Bound states of a network with eleven attractive vertices and four leads

The wires are AB, AC, AD, BE, DG, EF, FH, IK of length 1; FI, GK, HJ, JL of length 2. Half-infinite leads start at E, F, J and L. A continuous ψ has the energy ∫ψ′² + Σαψ(vertex)², with α = −2 at A, B, D, E, F, G, H, I, J, K and L; α = 0 at C. Count the levels λ = −κ² below the continuum, and bound them.

Bounds on λ and κ are rounded outwards (lower ones down, upper ones up), and for the supersolution κ coth κℓ is rounded down and κ/sinh κℓ up. Percentages and factors come from the printed bounds, and are rounded up.

For given vertex values, named after the vertices, the least energy is approached with ψ linear on the wires and nearly constant on the leads:

A² + C² + F²/2 − G²/2 − H²/2 − I²/2 − J² − K²/2 − 3L²/2 − 2AB − 2AC − 2AD − 2BE − 2DG − 2EF − 2FH − FI − GK − HJ − 2IK − JL
= (C − A)² − (3/2)(L + J/3)² − (5/6)(J + 3H/5)² − (1/5)(H + 5F)² + (11/2)(F − 2E/11 − I/11)² − (2/11)(E + 11B/2 + I/2)² + (11/2)(B − 2A/11 + I/11)² − (2/11)(A + 11D/2 − I/2)² + (11/2)(D − 2G/11 − I/11)² − (15/22)(G + 2I/15 + 11K/15)² − (8/15)(I + 7K/4)² + (3/2)K².

With seven negative squares, there are exactly seven negative levels.

Cutting every wire at its midpoint lowers all levels, and forcing ψ = 0 at a vertex's neighbours raises the lowest. Either way, each attractive vertex is left at the centre of a star, whose κ solves one equation.

vertex | cut star | pinned star
A | κ[3 tanh(κ/2)] = 2, κ ≤ 1.223 | unbound: Σ1/ℓ = 3 ≥ 2
B, D | κ[2 tanh(κ/2)] = 2, κ ≤ 1.544 | unbound: Σ1/ℓ = 2 ≥ 2
E | κ[1 + 2 tanh(κ/2)] = 2, κ ≤ 1.028 | unbound: Σ1/ℓ = 2 ≥ 2
F | κ[1 + 2 tanh(κ/2) + tanh(κ)] = 2, κ ≤ 0.818 | unbound: Σ1/ℓ = 5/2 ≥ 2
G, H, I, K | κ[tanh(κ/2) + tanh(κ)] = 2, κ ≤ 1.362 | κ[coth(κ) + coth(2κ)] = 2, κ ≥ 0.742
J | κ[1 + 2 tanh(κ)] = 2, κ ≤ 0.843 | κ[1 + 2 coth(2κ)] = 2, κ ≥ 0.583
L | κ[1 + tanh(κ)] = 2, κ ≤ 1.109 | κ[1 + coth(2κ)] = 2, κ ≥ 0.98

So −2.39 ≤ λ₁ ≤ −0.960.

For given vertex values, the least energy plus κ²∫ψ² is a quadratic form. Its matrix Q has the diagonal α + κ×(leads) + Σκ coth κℓ and the off-diagonals −κ/sinh κℓ. At κ = 1.36, (κ coth κℓ, κ/sinh κℓ) is (1.551, 0.748) for ℓ = 1; (1.371, 0.180) for ℓ = 2. Rounded down and applied to (10, 10, 5, 20, 4, 2, 19, 2, 11, 1, 13, 1), Q gives

A: 2.653×10 − 0.748×(10 + 5 + 20) = 0.35
B: 1.102×10 − 0.748×(10 + 4) = 0.548
C: 1.551×5 − 0.748×10 = 0.275
D: 1.102×20 − 0.748×(10 + 19) = 0.348
E: 2.462×4 − 0.748×(10 + 2) = 0.872
F: 3.833×2 − 0.748×(4 + 2) − 0.180×11 = 1.198
G: 0.922×19 − 0.748×20 − 0.180×13 = 0.218
H: 0.922×2 − 0.748×2 − 0.180×1 = 0.168
I: 0.922×11 − 0.180×2 − 0.748×13 = 0.058
J: 2.102×1 − 0.180×(2 + 1) = 1.562
K: 0.922×13 − 0.180×19 − 0.748×11 = 0.338
L: 0.731×1 − 0.180×1 = 0.551

Such a positive vector with no negative row (a supersolution) makes Q positive semidefinite, so λ₁ ≥ −1.8496. In general Q has one negative pivot for each level below −κ². Take the pivots from A to L.

At κ = 1.348 they are 2.63, 0.872, 1.28, 0.763, 1.69, 3.46, 0.133, 0.737, 0.891, 2.02, 0.0032, 0.691, and at 1.347 the negative one is K's −0.012, so −1.8172 ≤ λ₁ ≤ −1.8144.
At κ = 1.257 they are 2.44, 0.708, 1.14, 0.522, 1.05, 2.91, −0.725, 0.559, 0.734, 1.73, 0.0051, 0.506, and at 1.256 the negative ones are G's −0.75 and K's −0.00050, so −1.5801 ≤ λ₂ ≤ −1.5775.
At κ = 1.101 they are 2.12, 0.430, 0.819, −0.183, 5.56, 2.86, 0.221, 0.090, 0.296, 0.296, −1.03, 0.029, and at 1.1 the negative ones are D's −0.19, K's −1.8 and L's −1.3, so −1.2123 ≤ λ₃ ≤ −1.2100.
At κ = 1.026 they are 1.99, 0.298, 0.538, −1.29, 2.23, 2.42, −0.414, 0.207, 0.354, 0.784, −2.14, 0.0025, and at 1.025 the negative ones are D's −1.3, G's −0.42, K's −2.2 and L's −0.00043, so −1.0527 ≤ λ₄ ≤ −1.0506.
At κ = 0.954 they are 1.86, 0.172, −0.046, 38.2, 1.51, 2.03, −1.09, 0.0057, −1.27, 3.87, −1.34, 0.0015, and at 0.953 the negative ones are C's −0.059, G's −1.1, I's −2.4, K's −1.4 and L's −0.0063, so −0.9102 ≤ λ₅ ≤ −0.9082.
At κ = 0.467 they are 1.21, −0.622, 1.25, 0.295, −2.55, 1.61, −0.069, 7.39, −0.352, −0.166, 3.15, 0.0082, and at 0.466 the negative ones are B's −0.62, E's −2.6, G's −0.075, I's −0.35, J's −0.17 and L's −0.0075, so −0.21809 ≤ λ₆ ≤ −0.21715.
At κ = 0.28 they are 1.08, −0.852, 1.08, 0.104, −9.00, 0.991, −1.02, −0.369, −0.409, −0.0041, 77.2, 0.035, and at 0.279 the negative ones are B's −0.85, E's −9.1, G's −1.0, H's −0.37, I's −0.41, J's −0.012 and L's −0.0029, so −0.07840 ≤ λ₇ ≤ −0.07784.

Against those upper bounds, κ² of the deepest cut stars overstates the binding energies by at most 32%, 52%, 54%, 77%, a factor of 2.1, a factor of 8.6 and a factor of 20, and the supersolution, with κ set just above the numerical ground state's, overstates the first by at most 2.0%.

With R the inverse of the zero-energy form's matrix, changing one α by −1/Rᵥᵥ makes that form singular, and a level passes through zero.

vertex | α | Rᵥᵥ | the count becomes
A | −2 | −4/3 | 6 for α ≥ −5/4
B | −2 | 1/6 | 8 for α < −8
C | 0 | −1/3 | 6 for α ≥ 3
D | −2 | 1/6 | 8 for α < −8
E | −2 | −4/3 | 6 for α ≥ −5/4
F | −2 | 1/6 | 8 for α < −8
G | −2 | −4/3 | 6 for α ≥ −5/4
H | −2 | −5/6 | 6 for α ≥ −4/5
I | −2 | 1/6 | 8 for α < −8
J | −2 | −3/2 | 6 for α ≥ −4/3
K | −2 | 2/3 | 8 for α < −7/2
L | −2 | −5/6 | 6 for α ≥ −4/5